A particle in a wavy disc with the harmonics 1 and 3

A hard wall follows (ρ cos t, ρ sin t), with ρ = 1 + 0.2 cos t − 0.05 cos 3t. Bound the lowest eigenvalue λ of the continuum −∇² inside.

Bounds, including those on the sums u and v, are rounded outwards (lower ones down, upper ones up). Percentages come from the printed bounds.

The area is 1.02125π, so Faber–Krahn gives λ ≥ 5.662. In polar coordinates, these two sums solve −∇²ψ = k²ψ exactly, for k = 2.35 and 2.42:

u = J₀(2.35r) + 0.46 J₁(2.35r) cos θ + 0.04 J₂(2.35r) cos 2θ − 0.28 J₃(2.35r) cos 3θ
v = J₀(2.42r) + 0.52 J₁(2.42r) cos θ + 0.06 J₂(2.42r) cos 2θ − 0.27 J₃(2.42r) cos 3θ

Along the part of the wall that symmetry doesn't repeat, with each term rounded to four decimals and left out if that gives zero:

t | r | u on the wall | v on the wall
0° | 1.150 | −0.1436 + 0.2028 + 0.0188 − 0.0713 = 0.0067 | −0.1780 + 0.2160 + 0.0286 − 0.0728 = −0.0062
15° | 1.158 | −0.1516 + 0.1933 + 0.0163 − 0.0511 = 0.0069 | −0.1858 + 0.2055 + 0.0248 − 0.0521 = −0.0076
30° | 1.173 | −0.1671 + 0.1688 + 0.0095 = 0.0112 | −0.2008 + 0.1786 + 0.0144 = −0.0078
45° | 1.177 | −0.1707 + 0.1369 + 0.0527 = 0.0189 | −0.2042 + 0.1447 + 0.0538 = −0.0057
60° | 1.150 | −0.1436 + 0.1014 − 0.0094 + 0.0713 = 0.0197 | −0.1780 + 0.1080 − 0.0143 + 0.0728 = −0.0115
75° | 1.087 | −0.0752 + 0.0575 − 0.0157 + 0.0449 = 0.0115 | −0.1112 + 0.0622 − 0.0240 + 0.0460 = −0.0270
90° | 1.000 | 0.0288 − 0.0169 = 0.0119 | −0.0079 − 0.0260 = −0.0339
105° | 0.913 | 0.1410 − 0.0671 − 0.0133 − 0.0303 = 0.0303 | 0.1053 − 0.0746 − 0.0206 − 0.0313 = −0.0212
120° | 0.850 | 0.2253 − 0.1327 − 0.0070 − 0.0360 = 0.0496 | 0.1911 − 0.1488 − 0.0110 − 0.0373 = −0.0060
135° | 0.823 | 0.2617 − 0.1887 − 0.0235 = 0.0495 | 0.2284 − 0.2122 − 0.0244 = −0.0082
150° | 0.827 | 0.2569 − 0.2310 + 0.0068 = 0.0327 | 0.2234 − 0.2597 + 0.0106 = −0.0257
165° | 0.842 | 0.2360 − 0.2568 + 0.0121 + 0.0249 = 0.0162 | 0.2020 − 0.2883 + 0.0188 + 0.0258 = −0.0417
180° | 0.850 | 0.2253 − 0.2654 + 0.0141 + 0.0360 = 0.0100 | 0.1911 − 0.2976 + 0.0219 + 0.0373 = −0.0473

A fine grid with a bound on the second derivative proves u ≥ 0.0067 and v ≤ −0.0042 on the whole wall. As v(0) = 1, a nodal domain of v lies inside, so λ ≤ 2.42² = 5.8564. If u were negative somewhere inside, that nodal domain would have the level 2.35², and so by Faber–Krahn an area of at least 1.047π. The area 1.02125π is too small. So u is positive, and by Barta λ ≥ 2.35² = 5.5225, which falls short of the first bound. Linear programs for the coefficients, which must leave a margin for the gaps in the grid, give:

highest order | lower | upper | gap/upper | time
0 | 4.16 | 8.57 | 51% | 0.2 s
1 | 5.17 | 6.23 | 17% | 0.3 s
2 | 5.17 | 6.23 | 17% | 0.3 s
4 | 5.65 | 5.77 | 2.1% | 0.5 s
7 | 5.693 | 5.721 | 0.49% | 0.6 s
11 | 5.7055 | 5.7089 | 0.060% | 0.9 s
17 | 5.70688 | 5.70749 | 0.011% | 1.9 s

The best lower bound, 5.70688, beats Faber–Krahn by 0.79%.